The lowest band of a two-dimensional electron in a stepped magnetic field

H = −∂²/∂x² + (−i∂/∂y − A(x))² acts in the continuum plane. The field B = A′ is 1 for x < 0, 0 for 0 < x < 1.5 and 1 for x > 1.5, and A(0) = 0. Enclose E, the bottom of the spectrum.

Bounds are rounded outwards (lower ones down, upper ones up), and the least values of G and the parabolas' minima are rounded down. Gaps come from the printed numbers.

Here A = x, 0 and x − 1.5 in turn. For ψ = e^(iky)f(x), the potential for f is (A − k)², with lowest level E(k). The commutator of the two velocities gives H ≥ B ≥ 0. Keeping some kinetic energy, H ≥ −0.51∂²/∂x² + 0.7B, a potential with steps 0.7, 0 and 0.7 whose spectrum starts above 0.421.

From above, take f = 6 + x − x² on −2 < x < 3, and 0 elsewhere.
x | ∫f² | ∫f′² | ∫Af² | ∫A²f²
−2 to 0 | 496/15 | 62/3 | −292/15 | 1808/105
0 to 1.5 | 4329/80 | 3/2 | 0 | 0
1.5 to 3 | 1359/80 | 39/2 | 4563/640 | 10287/2240
The best k is ⟨A⟩ ≈ −0.1184, with energy 0.4000 + 0.2094 − 0.0140, so E ≤ 0.596.

At k = 0, for any continuous F, expanding ∫(f′ + Ff)² ≥ 0 bounds E(k) by the least of G = F′ − F² + A².
x | F | G | least
below −1 | −0.3 + 0.9x | 0.81 + 0.54x + 0.19x² | 0.426
−1 to −0.75 | −0.32 + 0.88x | 0.7776 + 0.5632x + 0.2256x² | 0.440
−0.75 to −0.5 | −0.35 + 0.84x | 0.7175 + 0.588x + 0.2944x² | 0.442
−0.5 to −0.25 | −0.39 + 0.76x | 0.6079 + 0.5928x + 0.4224x² | 0.417
−0.25 to 0 | −0.4 + 0.72x | 0.56 + 0.576x + 0.4816x² | 0.446
0 to 0.25 | −0.4 + 0.6x | 0.44 + 0.48x − 0.36x² | 0.440
0.25 to 0.5 | −0.37 + 0.48x | 0.3431 + 0.3552x − 0.2304x² | 0.417
0.5 to 0.75 | −0.35 + 0.44x | 0.3175 + 0.308x − 0.1936x² | 0.423
0.75 to 1 | −0.35 + 0.44x | 0.3175 + 0.308x − 0.1936x² | 0.431
1 to 1.25 | −0.39 + 0.48x | 0.3279 + 0.3744x − 0.2304x² | 0.435
1.25 to 1.5 | −0.49 + 0.56x | 0.3199 + 0.5488x − 0.3136x² | 0.437
1.5 to 1.75 | −0.55 + 0.6x | 2.5475 − 2.34x + 0.64x² | 0.412
1.75 to 2 | −0.62 + 0.64x | 2.5056 − 2.2064x + 0.5904x² | 0.444
2 to 2.25 | −0.54 + 0.6x | 2.5584 − 2.352x + 0.64x² | 0.414
2.25 to 2.5 | −0.36 + 0.52x | 2.6404 − 2.6256x + 0.7296x² | 0.426
above 2.5 | −1.56 + x | 0.8164 + 0.12x | 1.116
So E(0) ≥ 0.412, against an uncertified estimate of 0.478. That is weaker than the commutator bound.

Outside −2.5 ≤ k ≤ 2.5, |A − k| ≥ 2.5 for 0 ≤ x ≤ 1.5. Any zero of A − k then has 2.5 magnetic lengths of uniform field on each side. Cut out with Neumann ends, that oscillator starts above 0.98|B|, and the potential is higher everywhere else, so E(k) ≥ 0.98. In between, E(k) − k² is a minimum of functions linear in k, so it's concave and lies above its chords. Fine step potentials bound E(k) at each node:
k | E(k) ≥ | parabola below E back to the last node (rounded) | its minimum
−2.5 | 0.999 | – | –
−1.8 | 0.992 | k² + 4.2900k + 5.4740 | 0.872 at −2.15
−1.1 | 0.896 | k² + 2.7629k + 2.7251 | 0.816 at −1.38
−0.4 | 0.566 | k² + 1.0286k + 0.8174 | 0.552 at −0.51
−0.1 | 0.484 | k² + 0.2267k + 0.4967 | 0.483 at −0.11
0 | 0.478 | k² + 0.0400k + 0.4780 | 0.477 at −0.02
0.1 | 0.484 | k² − 0.0400k + 0.4780 | 0.477 at 0.02
0.4 | 0.566 | k² − 0.2267k + 0.4967 | 0.483 at 0.11
1.1 | 0.896 | k² − 1.0286k + 0.8174 | 0.552 at 0.51
1.8 | 0.992 | k² − 2.7629k + 2.7251 | 0.816 at 1.38
2.5 | 0.999 | k² − 4.2900k + 5.4740 | 0.872 at 2.15
The weakest stretch, −0.1 to 0, gives E ≥ 0.477.

Finite elements at k = 0 give E ≤ 0.478496. Adding nodes where the bound is weakest, with each E(k) bounded to five places:
nodes | weakest k | lower | gap/max abs(B) | seconds
2 | 0.00 | −5.3 | 5.8 | 0.9
4 | 1.15 | −0.9 | 1.4 | 1
7 | −1.76 | 0.456 | 0.022 | 2
11 | −0.02 | 0.47802 | 4.8e-4 | 3
13 | −0.004 | 0.478444 | 5.2e-5 | 4
With 13 nodes, the parabolas stay above the unrounded upper bound outside [−0.02, 0.02], so any minimizing k lies there.

At k = 0, ⟨x⟩ ≈ 0.75, ⟨(A − k)²⟩ ≈ 0.163 and E″ ≈ 1.2, and the regions hold 0.2089, 0.5822 and 0.2089 of the state (uncertified). The band dips at least 0.521 below the bulk Landau level 1.